Ground-state energy of a 6:1 mixture of point ions with Z = 1 and 2 in 3 dimensions

Classical point ions of the species P and Q, with charges Z = 1 and 2, fill space in the proportions 6:1. The pair energy is Z_i Z_j/r. A rigid background of charge density −1 neutralizes them, so a formula unit takes the volume 8. Bound E₀, the infimum of the energy per formula unit P₆Q over all periodic arrangements, with any cell.

Bounds are rounded outwards (lower ones down, upper ones up). Gaps and other differences come from the printed bounds.

Spread each charge over a ball of radius a. That can only lower the repulsions, and the smeared system's field energy is nonnegative. Undoing the self-energy and the change in the background's attraction leaves −3Z²/(5a) − 2πZa²/5 per particle (Onsager, Lieb and Narnhofer). With one radius for all, the best volume is ΣZ²/ΣZ = 10/8, so a = 0.6683 and E₀ ≥ −13.468 (bounds use the unrounded a). It's better to let each cover just the background that it neutralizes, which gives −0.9Z²/a:
species | a | bound per particle | number
P | 0.62035 | −1.45080 | 6
Q | 0.78159 | −4.60598 | 1
The sum is E₀ ≥ −13.3108.

Neutral crystals can coexist as thick slabs, and their energies add. The table gives Ewald energies per particle. It has the pure crystals and the best compounds tried (overall or for this composition), whose free parameters are tuned within a range.
formula | structure type | if unmixed | change | value, at most
P | bcc | – | – | −1.444230
Q | bcc | – | – | −4.585146
PQ | CsCl | −3.014688 | −0.00043 | −3.015121
PQ₂ | MoSi₂ (c/a = 3.38) | −3.538174 | −0.00038 | −3.538551
P₂Q | MgCu₂ | −2.491202 | −0.0052 | −2.496429
P₂Q | MoSi₂ (c/a = 2.98) | −2.491202 | 0.0017 | −2.489548
P₆Q | CaB₆ | −1.892932 | 0.17 | −1.720272
The lowest combination with the right composition is 4 P + P₂Q, with E ≤ −13.2662. Here P₂Q is Fd-3m (origin choice 1) with a = 3.175, Q at (0, 0, 0), P at (5/8, 5/8, 5/8). This state is 0.0446 above the better smearing bound. Overlaps account (from unrounded values) for 21.6% (P–P), 1.7% (P–Q) and 7.5% (Q–Q), and field energy for the rest.

More generally, replace each pair energy by a smooth h_ij(r) that is no larger. If the matrix of Fourier transforms ĥ_ij(k) is positive semidefinite, the sum of h over all pairs and self-pairs is a sum of squares over k, so keeping k = 0 alone gives E₀ ≥ [Σ n_i n_j ∫(h_ij − v_ij)/8 − Σ n_i h_ii(0)]/2, where n = 6, 1 and v_ij is the true pair energy. A semidefinite program takes h_ij as a Gaussian-smoothed pair energy plus a polynomial in r² times a Gaussian, and interval arithmetic verifies it. Its dual is the relaxed optimum, a set of neighbour shells (uncertified, and counted only above 0.02 neighbours) that no crystal need have. The uniform balls aren't among these functions, which is why a low degree can do worse. The table has the nearest shell of each kind of pair. Gaps are relative to the size of the upper bound.
method | P around P | Q around P | Q around Q | lower bound | gap | seconds (per Gaussian width)
one radius | – | – | – | −13.468 | 1.5% | –
own radii | – | – | – | −13.3108 | 0.34% | –
degree 3 | 12.7 at 1.16 | 3.29 at 1.40 | – | −13.3525 | 0.65% | 0.6
degree 7 | 10.3 at 1.14 | 2.6 at 1.30 | 2.44 at 1.47 | −13.2929 | 0.20% | 0.7
degree 15 | 9.64 at 1.14 | 2.96 at 1.30 | 10.8 at 2.24 | −13.2878 | 0.16% | 1.5
degree 25 | 9.68 at 1.14 | 2.93 at 1.30 | 0.13 at 1.45 | −13.2876 | 0.16% | 2.8
So −13.2876 ≤ E₀ ≤ −13.2662. For comparison, P has 8 P around P at 1.09; P₂Q has 6 P around P at 1.12, 6 Q around P at 1.32 and 4 Q around Q at 1.37.

Do the species mix? For one species with Z = 1 at density 1, the same method proves an energy ε of at least −1.448107 per particle. By scaling, a fully separated state, whatever its crystals, has E ≥ Σ n Z^(5/3) ε ≥ −13.2861, and the pure crystals above give E ≤ −13.2505. No trial state here is below −13.2861, so the bounds only show that mixing saves at most 0.0371 per formula unit.